The third light-hole miniband of a GaAs/AlGaAs superlattice with six layers in 18.5 nm

At zero in-plane momentum, a light hole's envelope u(z) has H = −(d/dz) p (d/dz) + V, with p = (38.1/m) meV nm² for a relative mass m. These model layers repeat without end:

layer | material | d (nm) | V (meV) | m
1 | Al0.4Ga0.6As | 2 | 200 | 0.13
2 | GaAs | 4 | 0 | 0.09
3 | Al0.2Ga0.8As | 2.5 | 100 | 0.11
4 | GaAs | 4 | 0 | 0.09
5 | Al0.4Ga0.6As | 2.5 | 200 | 0.13
6 | GaAs | 3.5 | 0 | 0.09

Enclose miniband 3 for all Bloch vectors, in meV.

All bounds are rounded outwards (lower ones down, upper ones up). Widths, gaps and percentages come from the printed bounds.

A free (Neumann) cut lets u jump, so it can only lower the levels. A hard (Dirichlet) one forces u = 0, and can only raise them. Neither leaves any dependence on the Bloch vector. Cutting all six interfaces leaves boxes with levels V + p(jπ/d)², from j = 0 if free and j = 1 if hard. Here p ≈ 293.08, 423.33, 346.4, 423.33, 293.08, 423.33 and pπ²/d² ≈ 723.1, 261.1, 547.0, 261.1, 462.8, 341.1. Rounded outwards, the free levels start 0, 0, 0, 100 and the hard ones 262, 262, 342, 647.

Cutting through the middles of layers 1, 3 and 5 leaves three wells.

between layers | lowest free levels ≥ | lowest hard levels ≤
1 and 3 | 41.8, 194.5 | 99.7, 410.2
3 and 5 | 43.9, 194.8 | 94.8, 389.5
5 and 1 | 62.3, 256.6 | 117.2, 487.5

Sorted, these put miniband 3 in [62.3, 117.2] and miniband 4 above 194.5, which proves a gap between them.

Each level is certified by a count. A layer's solution with end values u and w gives ⟨H − E⟩ = a(u² + w²) − 2buw, where q = √(|E − V|/p), a = pq cot qd and b = pq/sin qd (hyperbolic if E < V). Adding these forms gives an exact Schur complement, a cyclic matrix in which neighbouring interfaces couple by −b (the last by +b if u is antiperiodic). So the levels below E number Σ ⌊qd/π⌋, over layers with E > V, plus that matrix's negative pivots (Wittrick–Williams).

By Floquet theory the bottom of miniband 3 is the third periodic level. At E = 89.2, with p and q unrounded in the later columns:

layer | E − V | q | qd | a | b
1 | −110.8 | 0.6149 | 1.230 | 213.89 | 115.22
2 | 89.2 | 0.4590 | 1.836 | −52.80 | 201.37
3 | −10.8 | 0.1766 | 0.441 | 147.43 | 134.15
4 | 89.2 | 0.4590 | 1.836 | −52.80 | 201.37
5 | −110.8 | 0.6149 | 1.537 | 197.67 | 81.24
6 | 89.2 | 0.4590 | 1.607 | −6.96 | 194.45

From the interface before layer 1, the diagonal is 206.93, 161.09, 94.63, 94.63, 144.87, 190.71 and the corner entry −194.45. These rounded entries have pivots 207, 96.9, −324, 150, −125, 0.78, of the same signs as the exact ones, so the count is 0 + 2 = 2 and the bottom is above 89.2.

The top of miniband 3 is the third antiperiodic level. At E = 104.8:

layer | E − V | q | qd | a | b
1 | −95.2 | 0.5699 | 1.140 | 205.11 | 119.03
2 | 104.8 | 0.4976 | 1.990 | −93.91 | 230.62
3 | 4.8 | 0.1177 | 0.294 | 134.52 | 140.57
4 | 104.8 | 0.4976 | 1.990 | −93.91 | 230.62
5 | −95.2 | 0.5699 | 1.425 | 187.55 | 85.29
6 | 104.8 | 0.4976 | 1.741 | −36.29 | 213.74

From the interface before layer 1, the diagonal is 168.82, 111.20, 40.61, 40.61, 93.64, 151.26 and the corner entry 213.74. These rounded entries have pivots 169, 27.3, −1909, 51.0, −950, −0.74, of the same signs as the exact ones, so the count is 0 + 3 = 3 and the top is below 104.8.

Bisecting on the same count gives the levels for each choice of cut:

cut at | bottom ≥ | top ≤ | excess over the last row's width | time
every interface | 0 | 342 | 2112% | –
every barrier | 62.3 | 117.2 | 255% | 0.5 s
middle of layer 1 only | 81.9 | 107.1 | 63% | 94 ms on average
middle of layer 2 only | 84 | 195 | 618% | –
middle of layer 3 only | 88.2 | 105.0 | 8.7% | –
middle of layer 4 only | 81 | 197 | 650% | –
middle of layer 5 only | 87.3 | 106.4 | 24% | –
middle of layer 6 only | 87 | 208 | 683% | –
no cut | 89.29 | 104.75 | – | 84 ms

The free cut in layer 1 loses about 7.4 at the bottom. Adding γu² just after it and subtracting γu² just before it changes nothing in the uncut crystal, but makes the bound 88.02 at γ = −260, 89.29 at γ = −530 and 88.66 at γ = −1100 meV nm. These γ are chosen from the uncut crystal's edge state, as about half, once and twice its p(du/dz)/u ≈ −527 there.

With no cut, the bottom is also at most 89.30 and the top at least 104.74, so the width lies in [15.44, 15.46]. Miniband 2 ends in [81.72, 81.73], so the gap below lies in [7.56, 7.58]. Miniband 4 starts in [207.73, 207.74], so the gap above lies in [102.98, 103.00].